Three protons and five neutrons in the 0d5/2 shell with a Gaussian force: bounds on the lowest I = 2, T = 1 level

Three protons and five neutrons occupy one j = 5/2 orbit, a finite basis of 12 states, as in the simplest model of ²⁴Na on a ¹⁶O core. In MeV,
H = −2 n₀ − 1.91 n₁ − 1.77 n₂ − 1.66 n₃ − 1.63 n₄ − 1.84 n₅,
where n_J counts the pairs of angular momentum J = 0, …, 5 (isospin 1 for even J, 0 for odd). The pair energies come, scaled and rounded, from an attraction ∝ exp(−r²/μ²) that is the same in all partial waves, with μ = 2 in units of the oscillator length. Bound E, the lowest of the two levels with total spin I = 2 and isospin T = 1.

After allowing for any numerical error, bounds are rounded outwards (lower ones down, upper ones up). Gaps and percentages come from the printed numbers.

⟨H⟩ depends only on the mean n_J ≥ 0, so minimizing it under any conditions that every state obeys bounds E from below. There are 8·7/2 = 28 pairs, so E ≥ 28·(−2) = −56. Written as a sum over pairs, T² fixes Y = n₀ + n₂ + n₄ at T(T + 1)/2 + 3·8·6/8 = 19. Likewise I² fixes X = 2 n₁ + 6 n₂ + 12 n₃ + 20 n₄ + 30 n₅ at I(I + 1) + 8·6·j(j + 1) = 6 + 420 = 426. These sum rules give −51.674, at n₀ = 56/5, n₄ = 39/5 and n₅ = 9.

The square of the rank-k multipole operator (k = 2, …, 5) can't be negative. Recoupled into pairs, it is G_k = 8 + 2 Σ R_k(J) n_J ≥ 0, with R_k(J) = −6(−1)^J{5/2 5/2 J; 5/2 5/2 k} (a 6j symbol). The isovector one (k ≥ 1) is G′_k = 24 + 2 (Σ_(J even) − 3 Σ_(J odd)) R_k(J) n_J ≥ 0. The four holes form pairs too. In a channel of w = 2J + 1 (singlet) or 3(2J + 1) (triplet) states, reordering the operators counts h_J = n_J + w(1 − 2·8/12) ≥ 0 of them, so n₀ ≥ 1, n₁ ≥ 1, n₂ ≥ 5, n₃ ≥ 7/3, n₄ ≥ 9 and n₅ ≥ 11/3. The SO(5) quasi-spin Casimir gives n₀ = [(8 − v)(10 − v)/4 + t(t + 1) − 2]/6 at seniority v and reduced isospin t. State counting allows (v, t) = (2, 1) and (4, 1), with n₀ = 2 and 1, so n₀ ≤ 2.

Of these 16 inequalities the minimum violates nine. Each step imposes the violated one that raises the bound most. Only the closest runners-up are named, and bounds come from the unrounded minima.
1. G₅ = 8 − (462 n₀ − 330 n₁ + 165 n₂ − 55 n₃ + 11 n₄ − n₅)/231 is −14.7 there. Imposing G₅ ≥ 0 gives E ≥ −50.087, at n₀ ≈ 6.24, n₁ ≈ 3.54, n₄ ≈ 12.76 and n₅ ≈ 5.46. In its place, n₀ ≤ 2 would give −50.110, G′₁ (which was −35) would give −50.458 and n₃ ≥ 7/3 would give −50.477.
2. Imposing n₃ ≥ 7/3 gives E ≥ −49.391, at n₀ ≈ 5.70, n₁ ≈ 2.43, n₃ = 7/3, n₄ ≈ 13.30 and n₅ ≈ 4.24. In its place, n₀ ≤ 2 would give −49.689, G₃ (which was −17) would give −49.778 and n₂ ≥ 5 would give −49.869.
3. Imposing n₀ ≤ 2 gives E ≥ −49.043, at n₀ = 2, n₁ ≈ 1.08, n₂ ≈ 7.98, n₃ = 7/3, n₄ ≈ 9.02 and n₅ ≈ 5.58. In its place, G₃ (which was −14) would give −49.132.
4. G′₁ = 24 − (70 n₀ − 186 n₁ + 46 n₂ − 66 n₃ − 10 n₄ + 150 n₅)/35 is −1.7 there. Imposing G′₁ ≥ 0 gives E ≥ −49.015, at n₀ = 2, n₁ = 17/14, n₂ = 54/7, n₃ = 7/3, n₄ = 65/7 and n₅ = 229/42.
Now all 16 hold, and G₅ is no longer tight. The linear program's multipliers give a certificate, in which no term after the first is negative in this sector. Using Σ n_J = 28,
H = −9803/200 + (9/40) h₃ + (17/100) (2 − n₀) + (21/1280) G′₁ + (173/800) (Y − 19) + (13/1600) (X − 426) ≥ −9803/200.
Leaving out one group at a time, the linear program falls to −49.388 without the hole pairs, to −49.132 without seniority and to −49.043 without the G′_k, and can spare the even-rank G_k or the odd-rank G_k.

Trial states in this sector bound E from above. One of greatest G₂, with n_J ≈ 1.75, 1.54, 6.89, 2.75, 10.36, 4.71, gives E ≤ −48.754. The best I = 2, T = 1 vector in 13 determinants (20 ms), with n_J ≈ 1.77, 1.52, 6.88, 2.77, 10.35, 4.71, gives E ≤ −48.755. The best vector's excess of 0.260 MeV over −49.015 comes from the certificate's terms (multiplier times value in the unrounded state), led by (21/1280)·7.48 for G′₁ (47%), (9/40)·0.432 for h₃ (37%) and (17/100)·0.235 for (2 − n₀) (15%). The other 1% is rounding.

For O of the form a†a†a† (T1) or a†a†a (T2), the three-body terms of O†O + OO† ≥ 0 cancel, which leaves 25 matrix conditions on the n_J, of size ≤ 6. Step 4 violates four, above all T2 at rank 5/2 and isospin 1/2. With all 25, a minimum (uncertified) has n_J ≈ 2.00, 1.46, 7.22, 2.33, 9.78, 5.20.
conditions | E ≥ | gap | time
sum rules | −51.674 | 912% | <1 ms
linear program | −49.015 | 81% | 2 ms
+ T1 | −49.015 | 81% | 20 ms
+ T2 | −48.963 | 65% | 40 ms
Gaps to the upper bound are shares of the 0.320 MeV of binding below −48.435, the mean energy of all T = 1 states. So −48.963 ≤ E ≤ −48.755 MeV, with the lower bound from the T2 row, whose own certificate isn't printed.

Nearby spins have these numbers of levels, two lower bounds and upper bound.
I | levels | linear program | + T1, T2 | E ≤
1 | 2 | −48.99 | −48.93 | −48.73
2 | 2 | −49.02 | −48.97 | −48.75
3 | 3 | −48.91 | −48.87 | −48.62
4 | 2 | −48.91 | −48.86 | −48.75
5 | 2 | −48.77 | −48.73 | −48.62
6 | 1 | −48.53 | −48.50 | −48.28
7 | 1 | −48.39 | −48.37 | −48.28
The lowest T = 1 level lies at or below −48.75. Run on all 7 possible spins, the linear program leaves I ≤ 5 for it, the least bound among the rest being −48.53 at I = 6. Adding T1 and T2 leaves I ≤ 4, the least bound among the rest being −48.73 at I = 5.